Ground state of a quantum tree with four Dirichlet ends

The wires are AD, FG, IK, HO, IO of length 1; AB, DE, EF, FI of length 2; AC, FH, HJ, DO, EO of length 4. On each, the Hamiltonian is −d²/dx². At an end marked O, ψ = 0. At the vertices A to K, ψ is continuous and its outgoing slopes add up to zero. Bound the lowest level λ₁.

Bounds are rounded outwards (lower ones down, upper ones up), and the tabulated energies are rounded up. Gaps come from the printed bounds.

The total length is 33, and cutting AB, AC, AD, FG, HJ or IK would isolate a part from O, so rearrangement onto an interval with one free end gives λ₁ ≥ π²/4356 ≥ 0.00226.

The torsion function w solves −w″ = 1. Its vertex values, named after the vertices, obey Σ(own − neighbour's)/ℓ = Σℓ/2, summed over a vertex's wires, of lengths ℓ:

7A − 2B − C − 4D = 14
−A + B = 2
−A + C = 8
−4A + 7D − 2E = 14
−2D + 5E − 2F = 16
−2E + 9F − 4G − H − 2I = 18
−2F + 2G = 1
−F + 6H − J = 18
−F + 5I − 2K = 4
−H + J = 8
−2I + 2K = 1

So (A, B, C, D, E, F, G, H, I, J, K) = (16959, 17963, 20975, 13696, 10504, 8548, 8799, 4320, 3686, 8336, 3937)/502.

wire | ℓ | w, with x from the first end | maximum | ∫w | ∫w²
AB | 2 | 16959/502 + 2x − x²/2 | 35.78 at B | 70.23 | 2467
AC | 4 | 16959/502 + 4x − x²/2 | 41.78 at C | 156.46 | 6143
AD | 1 | 16959/502 − 6x − x²/2 | 33.78 at A | 30.62 | 941
DE | 2 | 6848/251 − 547x/251 − x²/2 | 27.28 at D | 48.87 | 1201
EF | 2 | 5252/251 − 238x/251 − x²/2 | 20.92 at E | 38.62 | 748
FG | 1 | 4274/251 + x − x²/2 | 17.53 at G | 17.36 | 301
FH | 4 | 4274/251 − 53x/502 − x²/2 | 17.03 at F | 56.60 | 826
FI | 2 | 4274/251 − 1929x/502 − x²/2 | 17.03 at F | 25.04 | 329
HJ | 4 | 2160/251 + 4x − x²/2 | 16.61 at J | 55.76 | 800
IK | 1 | 1843/251 + x − x²/2 | 7.843 at K | 7.68 | 59
DO | 4 | 6848/251 − 1210x/251 − x²/2 | 27.28 at D | 59.90 | 1147
EO | 4 | 5252/251 − 811x/251 − x²/2 | 20.92 at E | 47.18 | 704
HO | 1 | 2160/251 − 4069x/502 − x²/2 | 8.606 at H | 4.39 | 25
IO | 1 | 1843/251 − 3435x/502 − x²/2 | 7.343 at I | 3.75 | 19

For a positive function, the least value of −w″/w is a lower bound (Barta), so λ₁ ≥ 1/max w ≥ 0.02393. As a trial state, w gives λ₁ ≤ ∫w/∫w² ≈ 622.5/15710, at most 0.03963.

Grounding one more vertex (ψ = 0 there) gives a lowest level of at most λ₂. The new torsion function peaks at 15.53 for A, 20.34 for B, 17.90 for C, 15.30 for D, 167/6 for E, 783/22 for F, 38.16 for G, 40.82 for H, 40.34 for I, 41.46 for J and 41.09 for K. With D grounded it has A = 13/2, B = 17/2, C = 29/2, E = 924/125, F = 262/25, G = 549/50, H = 912/125, I = 129/25, J = 1912/125, K = 283/50 and peaks at J, so Barta gives λ₂ ≥ 0.0653.

With more digits, the energy of w is 622.4582/15710.13 ≈ 0.039621, and its variance is 33/15710.13 − 0.039621² ≈ 0.0005307. Temple's bound is 0.039621 − 0.0005307/(0.0653 − 0.039621), so λ₁ ≥ 0.01895, no better than Barta's 0.02393. Each further step solves −v″ = w and replaces w by v. The table gives its energy and variance, and Temple's bound both with λ₂ ≥ 0.0653 and with λ₂ ≥ 0.0919, which an exact count of levels proves.

step | upper | variance | lower, with 0.0653 | with 0.0919 | smaller gap/upper | time so far
1 | 0.03963 | 0.0005307 | 0.01895 | 0.02947 | 26% | <1 ms
2 | 0.03532 | 3.98×10⁻⁵ | 0.03399 | 0.03461 | 2.0% | 2 ms
3 | 0.0347561 | 5.24×10⁻⁶ | 0.034584 | 0.034664 | 0.26% | 4 ms
4 | 0.03467955 | 7.2×10⁻⁷ | 0.034656 | 0.034666 | 0.039% | 6 ms